Five neutrons in the 0h11/2 shell with J = 0 and J = 10 pairing: bounds on the ground state

Five neutrons occupy one j = 11/2 orbit, a finite basis of 12 states, as in the simplest model of ¹²⁵Sn on a ¹²⁰Sn core. In MeV,
H = −n₀ − 0.5 n₁₀,
where n_J counts the pairs of angular momentum J = 0, 2, …, 10. Bound E, the lowest of the 49 levels with any total spin I.

Bounds are rounded outwards (lower ones down, upper ones up), and the certificate's collected terms down. Gaps and percentages come from the printed numbers.

⟨H⟩ depends only on the mean n_J ≥ 0, so minimizing it under any conditions that every state obeys bounds E from below. There are 5·4/2 = 10 pairs, so E ≥ 10·(−1) = −10. That minimum has n₀ = 10.

The square of the rank-k multipole operator (k = 1, …, 11) can't be negative. Recoupled into pairs, it is G_k = 5 + 2 Σ R_k(J) n_J ≥ 0, with R_k(J) = −12{11/2 11/2 J; 11/2 11/2 k} (a 6j symbol). With v particles unpaired (the seniority), the quasi-spin Casimir gives n₀ = (5 − v)(9 − v)/24. The levels divide into 1 with v = 1, 14 with v = 3 and 34 with v = 5, so n₀ ≤ 4/3.

Of these 12 inequalities the minimum violates seven. Each step imposes the violated one that raises the bound most. Only the closest runners-up are named, and bounds come from the unrounded minima.
1. G₅ = 5 − (14586 n₀ − 102 n₂ − 5695 n₄ + 4953 n₆ − 2445 n₈ + 4851 n₁₀)/7293 is −15 there. Imposing G₅ ≥ 0 gives E ≥ −4.61, at n₀ ≈ 4.61 and n₄ ≈ 5.39. In its place, G₃ (which was −15) would give −4.85, n₀ ≤ 4/3 would give −5.67 and G₇ (which was −15) would give −6.02.
2. G₃ = 5 − (6006 n₀ + 3198 n₂ − 1058 n₄ − 2730 n₆ + 294 n₈ + 2574 n₁₀)/3003 is −2.3 there. Imposing G₃ ≥ 0 gives E ≥ −3.93, at n₀ ≈ 3.93, n₄ ≈ 4.78 and n₆ ≈ 1.29. In its place, n₀ ≤ 4/3 would give −4.49, G₇ (which was −7.2) would give −4.49 and G₁₁ (which was −6.2) would give −4.51.
3. Imposing n₀ ≤ 4/3 gives E ≥ −3.85, at n₀ = 4/3, n₄ ≈ 2.39, n₆ ≈ 1.25 and n₁₀ ≈ 5.03. In its place, G₇ (which was −4.9) would give −3.87.
Now all 12 hold. For a certificate, subtract the conditions with rounded multipliers, collect terms, and give all 10 pairs the lowest coefficient:
H ≥ H − 0.108 G₅ − 0.284 G₃ − 0.031 (4/3 − n₀)
≥ −2.0014 − 0.1850 n₀ + 0.3009 n₂ − 0.1844 n₄ − 0.1849 n₆ − 0.0085 n₈ − 0.1848 n₁₀
≥ −2.0014 − 10·0.1850 ≥ −3.86. The unrounded certificate, which isn't printed, proves the stronger −3.85.
Leaving out one group at a time, the linear program falls to −5.49 without the odd-rank G_k and to −3.87 without seniority, and can spare the even-rank G_k.

Trial states in this sector bound E from above. The one of seniority 1, with n_J ≈ 1.33, 0.67, 1.20, 1.73, 2.27, 2.80, gives E ≤ −2.73. The best vector in 49 determinants (9 ms), with n_J ≈ 1.27, 0.54, 1.75, 1.61, 1.71, 3.11, gives E ≤ −2.82. The best vector's excess of 1.04 MeV over −3.86 comes from the certificate's terms (multiplier times value in the unrounded state), led by 0.284·1.13 for G₃ (31%), 0.1765·1.71 for n₈ (29%), 0.4859·0.537 for n₂ (25%) and 0.108·1.24 for G₅ (13%). The other 2% is rounding and smaller terms.

For O of the form a†a†a† (T1) or a†a†a (T2), the three-body terms of O†O + OO† ≥ 0 cancel, which leaves 28 matrix conditions on the n_J, of size ≤ 6. Step 3 violates 15, above all T2 at rank 5/2. That one implies 13 n₀ + 62 n₂ + 38 n₄ + 10 n₆ + 173 n₈ − 93 n₁₀ ≥ 0, where step 3 has −347, and this cut alone gives −3.51. With all 28, a minimum (uncertified) has n_J ≈ 1.33, 0.31, 1.73, 1.33, 1.59, 3.70.
conditions | E ≥ | gap | time
sum rules | −10.00 | 665% | <1 ms
linear program | −3.85 | 95% | <1 ms
+ T1 | −3.49 | 62% | 20 ms
+ T2 | −3.19 | 34% | 50 ms
Gaps to the upper bound are shares of the 1.08 MeV of binding below −1.74, the mean energy of all states. So −3.19 ≤ E ≤ −2.82 MeV, with the lower bound from the T2 row, whose own certificate isn't printed.

At fixed I, Σ J(J + 1) n_J is fixed too, and each spin gets its own two lower bounds and upper bound. Here are eight of them.
I | levels | linear program | + T1, T2 | E ≤
3/2 | 2 | −2.56 | −2.17 | −1.55
5/2 | 3 | −2.58 | −2.20 | −1.48
7/2 | 4 | −2.61 | −2.22 | −1.96
9/2 | 4 | −2.65 | −2.25 | −2.12
11/2 | 5 | −3.53 | −3.11 | −2.82
13/2 | 4 | −2.75 | −2.33 | −1.97
15/2 | 5 | −2.81 | −2.38 | −2.23
17/2 | 4 | −2.89 | −2.44 | −1.98
The ground state lies at or below −2.82. Run on all 17 possible spins, listed or not, the linear program leaves I = 11/2, 17/2, 19/2, 21/2, 23/2, 27/2, 29/2, 31/2 or 35/2 for it, the least bound among the rest being −2.81 at I = 15/2. Adding T1 and T2 proves that I = 11/2, the least bound among the rest being −2.81 at I = 27/2. The least of all the spins' bounds, at I = 11/2, sharpens the result to E ≥ −3.11 MeV.